Weighted cluster bounds for the spinless t–V model on a chain with triangles, four-rings and five sites per cell at n = 1/2

Spinless fermions move on an infinite one-dimensional lattice with sites A, B, C, D and E in each cell. Each cell's bonds, with the far end's cell offset in brackets, are of four types:
  α: A–B, A–D, B–E, D–E
  β: A–C, C–E
  γ: B–D
  δ: A–C(1), C–E(1)
Coordination numbers are 4 for A, C and E, and 3 for B and D.

  H = Σ_bonds [−t T_ij + V q_i q_j],

with T_ij = c†_i c_j + h.c. and q_i = n_i − ½. Here t = 1 and V = 0.5. There are n = 1/2 fermions per site, or 5/2 per cell, and e is the ground-state energy per site. How well do clusters of 2 to 14 sites bound e from below?

Bounds are rounded outwards (lower ones down, upper ones up). Unless stated otherwise, gaps and percentages come from the printed numbers.

Single bonds. First write H as a sum of two-site operators h.
  α, 4 per cell (1 = A, 2 = B): h = −T_12 + 0.5 q_1 q_2. With N = 0 to 2 fermions the lowest levels are 0.125, −1.125 and 0.125.
  β, 2 per cell (1 = A, 2 = C): the same h as α.
  γ, 1 per cell (1 = B, 2 = D): the same h as α.
  δ, 2 per cell (1 = A, 2 = C): the same h as α.
The minima add, so e ≥ [4 × (−1.125) + 2 × (−1.125) − 1.125 + 2 × (−1.125)]/5 = −2.0250.

Upper bounds come from trial states. Uncorrelated sites, filled at random, have energy 0. A Hartree–Fock state with about equal densities on equivalent sites gives e ≤ −0.8097. Matrix-product states of bond dimension 16, 40 and 100 give e ≤ −0.8059, −0.8112 and −0.8120. A gap is the distance from a lower bound to −0.8120, relative to the energy 0.8120 gained over the uncorrelated sites.

Anderson's clusters. Averaging a ground state over the lattice's symmetries keeps its energy and gives equivalent terms equal means. The equivalent sites are A ~ E and B ~ D. So if a cluster operator h has the same total coefficient, for each type of term, as one cell of H − μ Σ q_i, then 5e = ⟨h⟩, which is at least the lowest level λ of h over all sectors of particle number. Each bound has its own best μ, and a cluster's means refer to a mixture of the lowest states of h with the right density. Several clusters (I, II, …) may share h, and then their λ add. In equal sharing, each of them counts once for every symmetric copy that it has per cell. The table gives the lower bound on e when each total is shared equally, and when the shares are optimized. Sites are named by position, so B1 is site B of cell 1.
row | sites | shape | bonds | largest sector | equal weights | optimized | gap | seconds
(a) | A0 B0 D0; A0 C0 E1 | triangle; path | 2α 1γ; 1β 1δ | 3 | −1.3102 | −1.2417 | 53% | <0.1
(b) | A0 B0 C0 D0; A0 C0 C1 E1 | triangle, one dangling site; 4-ring | 2α 1β 1γ; 2β 2δ | 6 | −1.1859 | −1.0811 | 33% | <0.1
(c) | A0 B0 C0 D0; A0 B0 D0 C1 | triangle, one dangling site; triangle, one dangling site | 2α 1β 1γ; 2α 1γ 1δ | 6 | −1.2586 | −1.2586 | 55% | <0.1
(d) | A0 B0 C0 D0 E1 | triangle, two dangling sites | 2α 1β 1γ 1δ | 10 | −1.1509 | −1.1503 | 42% | <0.1
(e) | A0 B0 C0 D0 C1 | triangle, two dangling sites | 2α 1β 1γ 1δ | 10 | −1.0267 | −1.0267 | 26% | <0.1
(f) | A0 B0 C0 D0 E0 E1 | two triangles, two 4-rings, one dangling site | 4α 2β 1γ 1δ | 20 | −1.0227 | −0.9876 | 22% | <0.1
(g) | A0 B0 C0 D0 E0 C1 | two triangles, two 4-rings, one dangling site | 4α 2β 1γ 1δ | 20 | −1.0397 | −0.9571 | 18% | <0.1
(h) | A0 B0 C0 D0 E0 C1 E1 | two triangles, three 4-rings | 4α 3β 1γ 2δ | 35 | −0.9015 | −0.8749 | 7.7% | 0.2
(i) | C0 A1 B1 C1 D1 E1 C2 | two triangles, two 4-rings, two dangling sites | 4α 2β 1γ 2δ | 35 | −0.9488 | −0.9441 | 16% | <0.1
(j) | A0 B0 C0 D0 E0 B1 D1 E1 | three triangles, two 4-rings | 6α 2β 2γ 1δ | 70 | −1.0030 | −0.9656 | 19% | 0.1
(k) | A0 C0 A1 B1 C1 D1 E1 E2 | two triangles, three 4-rings, one dangling site | 4α 3β 1γ 3δ | 70 | −0.9123 | −0.8713 | 7.3% | 0.2
(l) | A0 B0 C0 D0 E0 B1 C1 D1 E1 | three triangles, three 4-rings | 6α 3β 2γ 2δ | 126 | −0.9189 | −0.8744 | 7.7% | 0.3
(m) | A0 C0 A1 B1 C1 D1 E1 C2 E2 | two triangles, four 4-rings | 4α 4β 1γ 4δ | 126 | −0.9065 | −0.8636 | 6.4% | 0.2
(n) | A0 B0 C0 D0 E0 A1 B1 C1 D1 E1 | four triangles, five 4-rings | 8α 4β 2γ 2δ | 252 | −0.9209 | −0.8606 | 6.0% | 0.3
(o) | A0 B0 C0 D0 E0 A1 B1 C1 D1 E1 C2 E2 | four triangles, six 4-rings | 8α 5β 2γ 4δ | 924 | −0.8713 | −0.8445 | 4.0% | 1
(p) | A0 B0 C0 D0 E0 A1 B1 C1 D1 E1 B2 C2 D2 E2 | five triangles, six 4-rings | 10α 5β 3γ 4δ | 3432 | −0.8703 | −0.8391 | 3.3% | 4
(q) | A0 C0 A1 B1 C1 D1 E1 A2 B2 C2 D2 E2 C3 E3 | four triangles, seven 4-rings | 8α 6β 2γ 6δ | 3432 | −0.8620 | −0.8340 | 2.7% | 3
With equal weights (g), (j), (k), (l), (m) and (n) each lose to some smaller cluster. Optimized, (n) with 10 sites beats every equal-weight row.

Number the sites as listed, from 1. Row (a) has bonds α 12 13, γ 23 in I and β 12, δ 23 in II. Its optimized weights, at μ = 0.99, round to
  h on I = −4(T_12 + T_13)/2 − T_23 + 2(q_1 q_2 + q_1 q_3)/2 + 0.5 q_2 q_3 − 1.82 q_1 − 1.98(q_2 + q_3)/2.
  h on II = −2 T_12 − 2 T_23 + q_1 q_2 + q_2 q_3 − 0.08 q_1 − 0.08 q_3 − 0.99 q_2.
With 0, 1, 2, … fermions the lowest levels are about 2.52, −3.084, −3.081, −1.28 on I; 1.07, −3.125, −3.126, −0.08 on II. The proved minima give e ≥ [−3.0838 − 3.1259]/5 ≥ −1.2420. A separate certificate, not shown, has less rounded coefficients, and its own minima over all particle numbers give −1.2417.

Row (f) has bonds α 12 14 25 45, β 13 35, γ 24, δ 36. Its optimized weights, at μ = 1.25, round to
  h = −4(T_12 + T_14 + T_25 + T_45)/4 − 2(T_13 + T_35)/2 − T_24 − 2 T_36 + 2(q_1 q_2 + q_1 q_4 + q_2 q_5 + q_4 q_5)/4 + (q_1 q_3 + q_3 q_5)/2 + 0.5 q_2 q_4 + q_3 q_6 − 0.65(q_1 + q_5)/2 − 1.85 q_6 − 2.5(q_2 + q_4)/2 − 1.25 q_3.
The levels are about 4.25, −0.68, −4.44, −4.938, −4.936, −4.55, −2.00. The proved minimum gives e ≥ −4.9381/5 ≥ −0.9877. A separate certificate with less rounded coefficients gives −0.9876.

Row (g) has bonds α 12 14 25 45, β 13 35, γ 24, δ 16. Its optimized weights, at μ = 0.62, round to
  h = −2.59(T_12 + T_14)/2 − 1.41(T_25 + T_45)/2 − 1.69 T_13 − 0.31 T_35 − T_24 − 2 T_16 + 1.42(q_1 q_2 + q_1 q_4)/2 + 0.58(q_2 q_5 + q_4 q_5)/2 + 0.8 q_1 q_3 + 0.2 q_3 q_5 + 0.5 q_2 q_4 + q_1 q_6 − 0.81 q_1 − 0.43 q_5 − 1.24(q_2 + q_4)/2 + 0.41 q_3 − 1.03 q_6.
The levels are about 2.67, −2.63, −4.67, −4.787, −4.786, −4.07, −0.43. The proved minimum gives e ≥ −4.7871/5 ≥ −0.9575. A separate certificate with less rounded coefficients gives −0.9571.

Row (m) has bonds α 34 36 47 67, β 12 35 57 89, γ 46, δ 15 27 38 59. In its certificate, at μ = 0.4, h is the sum over rows of the coefficient times the average of the operators.
operators | equal share | mean at equal shares (uncertified) | optimized coefficient, rounded
T_ij on β bonds, total −2:
  T_12, T_89 | 1/2 | 0.65 | −0.4
  T_35, T_57 | 1/2 | 0.17 | −1.6
T_ij on δ bonds, total −2:
  T_15, T_59 | 1/2 | 0.56 | −0.87
  T_27, T_38 | 1/2 | 0.41 | −1.13
q_i q_j on β bonds, total 1:
  q_1 q_2, q_8 q_9 | 1/2 | −0.10 | 0.05
  q_3 q_5, q_5 q_7 | 1/2 | 0.01 | 0.95
q_i q_j on δ bonds, total 1:
  q_1 q_5, q_5 q_9 | 1/2 | −0.07 | 0.76
  q_2 q_7, q_3 q_8 | 1/2 | −0.04 | 0.24
q_i on A and E, total −0.8:
  q_1, q_9 | 1/2 | 0.09 | −0.07
  q_3, q_7 | 1/2 | 0.10 | −0.73
q_i on C, total −0.4:
  q_2, q_8 | 2/3 | 0.15 | 0.07
  q_5 | 1/3 | 0.15 | −0.47
The terms that leave no choice add −4(T_34 + T_36 + T_47 + T_67)/4 − T_46 + 2(q_3 q_4 + q_3 q_6 + q_4 q_7 + q_6 q_7)/4 + 0.5 q_4 q_6 − 0.8(q_4 + q_6)/2.
The levels are about 2.12, −1.84, −3.39, −4.270, −4.316, −4.318, −3.93, −3.37, −2.38, 0.12. The proved minimum gives e ≥ −4.3177/5 ≥ −0.8636. Equal weights let ⟨T_12⟩ exceed ⟨T_35⟩ by 0.48, and the optimum brings both to about 0.29.

Reweighting (m) gains 0.0429, or 45% of its gap at equal weights. By the unrounded bounds of separate runs, reweighting only T_ij gives 81% of that gain, only q_i q_j gives 26% and only q_i gives under 1%. Reweighting all but T_ij gives 53%, all but q_i q_j gives 97% and all but q_i gives 82%.

The gap 0.0516 of (m) splits among the terms of H by the difference of their uncertified means:
term | coefficient per site | mean in the bound | in the best trial state | part of the gap
T_ij on α bonds | −0.8 | 0.4025 | 0.3731 | 0.024
T_ij on β bonds | −0.4 | 0.2937 | 0.3179 | −0.010
T_ij on γ bonds | −0.2 | 0.7005 | 0.7300 | −0.006
T_ij on δ bonds | −0.4 | 0.5800 | 0.4784 | 0.041
q_i q_j on α bonds | 0.4 | −0.0554 | −0.0503 | 0.002
q_i q_j on β bonds | 0.2 | −0.0206 | −0.0283 | −0.002
q_i q_j on γ bonds | 0.1 | −0.1002 | −0.1150 | −0.001
q_i q_j on δ bonds | 0.2 | −0.0782 | −0.0591 | 0.004

Result: −0.8340 ≤ e ≤ −0.8120, a gap of 2.7%. The lower bound comes from row (q), by a separate certificate that is not shown.